Magnetization steps of spins 1 on a 13-site fragment of the kagome lattice

All 13 sites have spin s = 1. H = Σ J Sᵢ·Sⱼ over 17 bonds:
J = 1 on the path 5–6–…–10, 1–3, 2–4, 3–6, 3–7, 4–8, 4–9, 5–11, 6–11, 7–12, 8–12, 9–13, 10–13
Bound the lowest energy E(S) of each total spin. With M the total Sᶻ, which M are provably the ground state's in H − hM?

Bounds on E(S) are rounded outwards (lower ones down, upper ones up), and the largest ε is rounded up. Gaps, steps and percentages come from the printed numbers.

The polarized state has E(13) = 17×1 = 17. A magnon Σ uᵢS⁻ᵢ lowers this by ε if εuᵢ = Σⱼ J sⱼ(uᵢ − uⱼ). Here Σⱼ J sⱼ is 1 on {1,2}, 3 on {3,4}, 2 on {5,10,11,12,13} and 4 on {6,7,8,9}, which leads to ε(ε − 1)(ε − 3)²(ε⁴ − 13ε³ + 57ε² − 93ε + 39)(ε⁵ − 14ε⁴ + 66ε³ − 118ε² + 66ε − 9) = 0. The largest ε is just under 5.7751. With each spin split into 2s spins 1/2, magnons are bosons whose hard cores and SᶻSᶻ repulsion (J > 0) only raise the energy, so E(13 − k) ≥ 17 − 5.7751k, and ε is the saturation field.

For S = 9, split H − 3M into solvable pieces, whose minima add up to a lower bound. S(A) sums the spins on the sites A, and a ⊗ b → c gives the sizes of two spins and of their sum. M′ is a piece's own M:
  S₁·S₃ − 2M′ is least at 1 ⊗ 1 → 1: −1 − 2×1 = −3; likewise S₂·S₄
  0.5 S(3,6,7)² − M′ is least at spin 0: 0.5×0 − 1×0 = 0; likewise S(4,8,9)²
  0.5 S(5,6,11)² − 2M′ is least at spin 1: 0.5×2 − 2×1 = −1; likewise S(9,10,13)²
  0.5 S(7,8,12)² − 2M′ is least at spin 1: 0.5×2 − 2×1 = −1
The pieces' fields total 2 on 1, 2, 5, 10, 11, 12, 13; 2 + 1 = 3 on 3, 4, 6, 7, 8, 9. The field missing on single spins costs at most 7×1×1 = 7. Subtract the squares' s(s+1) terms, 15. The sum is −2×3 − 2×1 − 1 − 7 − 15 = −31, so at M = S, E(S) ≥ −31 + 3S.

A moment bound minimizes ⟨H⟩ requiring only ⟨O†O⟩ ≥ 0 for spin polynomials O of a given degree, and that S² acts as S(S+1) in the moments used. From degree 2 it also uses two facts about a sector's lowest state: ⟨[H, Sᵢ·Sⱼ×Sₖ]⟩ = 0, and ⟨[O, [H, O]]⟩ ≥ 0 for O = Σ c Sᵢ·Sⱼ. At S = 9 the sizes are 31 (<0.1 s) and 934 (2 s) moments. Certified bounds on E(S), with the pieces retuned for each S:
S | multiplets | magnons ≥ | pieces ≥ | degree 1 ≥ | degree 2 ≥ | trial ≤
12 | 12 | 11.224 | 11.000 | −0.944 | 11.066 | 11.225
11 | 78 | 5.449 | 5.000 | −4.443 | 5.899 | 6.128
10 | 351 | −0.326 | 0.000 | −7.401 | 1.392 | 1.714
9 | 1209 | −6.101 | −4.000 | −9.842 | −2.486 | −2.173
8 | 3354 | −11.876 | −7.000 | −11.798 | −5.671 | −5.248
7 | 7722 | −17.651 | −10.000 | −13.401 | −8.158 | −7.564
6 | 15,015 | −23.426 | −12.000 | −14.801 | −10.110 | −9.276
5 | 24,882 | −29.201 | −14.000 | −16.001 | −11.710 | −10.867
4 | 35,178 | −34.976 | −15.000 | −17.001 | −13.032 | −12.067
3 | 42,042 | −40.751 | −16.000 | −17.801 | −14.094 | −13.126
2 | 41,262 | −46.527 | −17.000 | −18.401 | −14.895 | −13.993
1 | 30,537 | −52.302 | −18.000 | −18.801 | −15.410 | −14.837
0 | 11,298 | −58.077 | −19.000 | −19.001 | −15.607 | −15.301

Relative to the spectrum's width, about 17 + 15.301 = 32.301, the worst gaps to the trial energies are 132% for magnons (at S = 0), 11% for pieces (at S = 0), 38% for degree 1 (at S = 12) and 3.0% for degree 2 (at S = 3).

M = S is lowest wherever its trial energy − hS is below the lower bound − hS′ of every other spin S′. That proves these steps below saturation:
  M = 9 between h = −2.173 + 5.671 = 3.498 and 1.392 + 2.173 = 3.565
  M = 11 between h = 6.128 − 1.392 = 4.736 and 11.224 − 6.128 = 5.096
  M = 12 between h = 11.225 − 5.899 = 5.326 and 17 − 11.225 = 5.775
The widest of these, at 12/13 of the full M, spans 7.8% of the saturation field. The table leaves M = 0, 1, 2, 3, 4, 5, 6, 7, 8 and 10 undecided.